Bottom of the lowest band, from local energies, in a rectangular lattice with plane group pm

A particle in the infinite continuum has H = −∇² + V, where

V = 0.3 C₁ + 0.3 C₂ − 0.5 C₃
C₁ = cos x
C₂ = sin y
C₃ = cos x cos y

The coordinates are the phases bᵢ·r of the cell's reciprocal basis, so ∇² = ∂x² + 2∂y², with energies in units of ħ²b₁²/2m. Reciprocal vectors G = (h, j) have integer entries, and |G|² = h² + 2j². Bound the least energy E₀, which is measured from V's mean.

Bounds and percentage ranges are rounded outwards (lower limits down, upper ones up). Percentages come from the printed numbers.

Term by term V ≥ −(0.3×1 + 0.3×1 + 0.5×1) = −1.1, and subdividing the cell proves V ≥ v = −0.884. To improve on E₀ ≥ −0.884, write H = (∇ + ∇S)†·(∇ + ∇S) + ε, with S real and periodic. Here ε = V + ∇²S − |∇S|² is the local energy of exp(−S). The first term is nonnegative and annihilates exp(−S), so min ε ≤ E₀ ≤ max ε (Barta).

Build S from C₁, C₂ and C₃. Each symmetrized wave C below has −∇²C = tC, so its coefficient in ∇Cᵢ·∇Cⱼ is that in CᵢCⱼ times (tᵢ + tⱼ − t)/2.

wave | t | size at most
C₁ | 1 | 1
C₂ | 2 | 1
C₃ | 3 | 1
C₄ = cos y | 2 | 1
C₅ = cos x sin y | 3 | 1
C₆ = cos 2x | 4 | 1
C₇ = cos 2x cos y | 6 | 1
C₈ = cos 2y | 8 | 1
C₉ = cos x sin 2y | 9 | 1
C₁₀ = cos 2x cos 2y | 12 | 1

C₁² = 1/2 + (1/2) C₆, so |∇C₁|² = 1/2 − (1/2) C₆
C₁C₂ = C₅, so ∇C₁·∇C₂ = 0
C₁C₃ = (1/2) C₄ + (1/2) C₇, so ∇C₁·∇C₃ = (1/2) C₄ − (1/2) C₇
C₂² = 1/2 − (1/2) C₈, so |∇C₂|² = 1 + C₈
C₂C₃ = (1/2) C₉, so ∇C₂·∇C₃ = −C₉
C₃² = 1/4 + (1/4) C₆ + (1/4) C₈ + (1/4) C₁₀, so |∇C₃|² = 3/4 + (1/4) C₆ − (1/4) C₈ − (3/4) C₁₀

For S = s₁C₁ + s₂C₂ + s₃C₃, ε has mean −0.5 s₁² − s₂² − 0.75 s₃², and its terms include C₁ times 0.3 − s₁, C₂ times 0.3 − 2 s₂ and C₃ times −0.5 − 3 s₃.

The coefficients 0.3, 0.15 and −1/6 would make ∇²S cancel V. Tuned for a term-by-term estimate, S = 0.3 C₁ + 0.15 C₂ − 0.16 C₃ gives
ε = −0.0867 − 0.02 C₃ + 0.048 C₄ + 0.0386 C₆ − 0.048 C₇ − 0.0161 C₈ − 0.048 C₉ + 0.0192 C₁₀.
The waves add up to at most 0.23790 in size, so E₀ ≥ −0.3246.

Tuned for the true minimum, S = 0.22 C₁ + 0.13 C₂ − 0.16 C₃ gives
ε = −0.0603 + 0.08 C₁ + 0.04 C₂ − 0.02 C₃ + 0.0352 C₄ + 0.0178 C₆ − 0.0352 C₇ − 0.0105 C₈ − 0.0416 C₉ + 0.0192 C₁₀.
At (π/2, π), ε ≈ −0.1782, and subdivision proves −0.1960 ≤ ε ≤ 0.122 everywhere.

Since min ε is concave in S, it can be maximized numerically, and then proved by subdivision. The listed waves join S in order of their terms' sizes in the last ε above. The shortfall is measured from the upper end of −0.08776 ≤ E₀ ≤ −0.08775, which Ritz's method and a Schur complement give in 475 fully symmetric functions (the ground state is positive, so it has that symmetry).

waves in S | rounded coefficients of C₁, C₂, C₃ | E₀ ≥ | relative shortfall | time
C₁, C₂ and C₃ | 0.21, 0.13, −0.16 | −0.1943 | 121% | 45 ms
+ C₄, C₉ | 0.24, 0.14, −0.15 | −0.1335 | 52% | 47 ms
+ C₆, C₇, C₁₀ | 0.29, 0.14, −0.16 | −0.1080 | 23% | 44 ms
+ C₅, C₈ | 0.29, 0.14, −0.16 | −0.1023 | 17% | 82 ms
+ 10 more from the previous row's ε | 0.29, 0.14, −0.16 | −0.0952 | 8.5% | 0.1 s
+ 20 more from the previous row's ε | 0.29, 0.14, −0.16 | −0.0925 | 5.4% | 0.4 s

Second-order perturbation theory gives −0.3²×(1/2)/1 − 0.3²×(1/2)/2 − 0.5²×(1/4)/3 ≈ −0.088333, which is provably too low, by 0.65% to 0.67% of |E₀|.

Scale V by λ, and compare the first row's bound and relative shortfall with those of the Schur complement on the 6 functions of least t, which lowers λV among the rest to a floor proved afresh for each λ. Barta's bounds use the unrounded coefficients.

λ | E₀ at most | floor of λV | rounded coefficients in S | Barta | Schur
0.25 | −0.00551890 | −0.221 | 0.069, 0.037, −0.043 | −0.01541 (179%) | −0.00551910 (0.0036%)
1 | −0.08775 | −0.884 | 0.21, 0.13, −0.16 | −0.1943 (121%) | −0.08797 (0.25%)
4 | −1.20 | −3.54 | 0.52, 0.34, −0.46 | −1.64 (37%) | −1.34 (12%)
16 | −9.00 | −14.2 | 1.1, 0.74, −1.1 | −9.64 (7.1%) | −12.74 (42%)

Barta's bound is the higher only at λ = 16.